Power iteration with two-sided bounds for the quantum Fredrickson–Andersen model on a square

The bonds ⟨ij⟩ are 1–2, 1–4, 2–3, 3–4. Each site is 0 or 1 (excited, at energy δ), and at least one is excited. A site flips with amplitude −g times its number of excited neighbours. Enclose the lowest eigenvalue E₀ for
  (a) g = 3; δ = 2
  (b) g = 3; δ = −4

Bounds are rounded outwards (lower ones down, upper ones up). Percentages come from the rounded numbers as printed.

(a) No off-diagonal element is positive, so by Perron–Frobenius some ground state is nonnegative and has every symmetry. Up to the site permutations (1 2 3 4) and (1 3), the amplitudes (with their weights) are ψ₁ on 1000 (4), ψ₂ on 1100 (4), ψ₃ on 1010 (2), ψ₄ on 1110 (4), ψ₅ on 1111 (1). The weight w counts the configurations that share an amplitude. H is symmetric for the squared norm Σ wψ², and ⟨H⟩ = Σ wψ(Hψ)/Σ wψ². On the amplitudes, H acts as
  (Hψ)₁ = 2ψ₁ − 6ψ₂
  (Hψ)₂ = −6ψ₁ + 4ψ₂ − 6ψ₄
  (Hψ)₃ = 4ψ₃ − 12ψ₄
  (Hψ)₄ = −6ψ₂ − 6ψ₃ + 6ψ₄ − 6ψ₅
  (Hψ)₅ = −24ψ₄ + 8ψ₅

For any positive ψ, E₀ lies between the least and the greatest ratio Hψ/ψ (Collatz–Wielandt), taken entry by entry. A well-chosen constant minus H amplifies the ground state, at least for the first few steps. Apply 5 − H repeatedly, removing common factors. Each row gives valid bounds, rounded outwards, with the first entry that sets each, and the best are kept:
ψ | Hψ | least ratio | greatest ratio
(1, 1, 1, 1, 1) | (−4, −8, −8, −12, −16) | −16.0000 (ψ₅) | −4.0000 (ψ₁)
(9, 13, 13, 17, 21) | (−60, −104, −152, −180, −240) | −11.6924 (ψ₃) | −6.6666 (ψ₁)
(105, 169, 217, 265, 345) | (−804, −1544, −2312, −2796, −3600) | −10.6544 (ψ₃) | −7.6571 (ψ₁)
The last ψ has ⟨H⟩ = −6590592/652447 ≤ −10.1013.

Hence −10.6544 ≤ E₀ ≤ −10.1013, a gap of 4.6% of the trial energy's depth below the best unsymmetrized configuration (at 2). Numerically (uncertified) E₀ ≈ −10.1920, so the lower bound has 84% of the slack.

(b) Now
  (Hψ)₁ = −4ψ₁ − 6ψ₂
  (Hψ)₂ = −6ψ₁ − 8ψ₂ − 6ψ₄
  (Hψ)₃ = −8ψ₃ − 12ψ₄
  (Hψ)₄ = −6ψ₂ − 6ψ₃ − 12ψ₄ − 6ψ₅
  (Hψ)₅ = −24ψ₄ − 16ψ₅

Apply −6 − H repeatedly:
ψ | Hψ | least ratio | greatest ratio
(1, 1, 1, 1, 1) | (−10, −20, −20, −30, −40) | −40.0000 (ψ₅) | −10.0000 (ψ₁)
(2, 7, 7, 12, 17) | (−50, −140, −200, −330, −560) | −32.9412 (ψ₅) | −20.0000 (ψ₂)
(19, 49, 79, 129, 229) | (−370, −1280, −2180, −3690, −6760) | −29.5197 (ψ₅) | −19.4736 (ψ₁)
The last ψ has ⟨H⟩ = −4075520/142535 ≤ −28.5931.

Hence −29.5197 ≤ E₀ ≤ −28.5931, a gap of 7.4% of the trial energy's depth below the best unsymmetrized configuration (at −16). Numerically E₀ ≈ −28.6943, so the lower bound has 89% of the slack.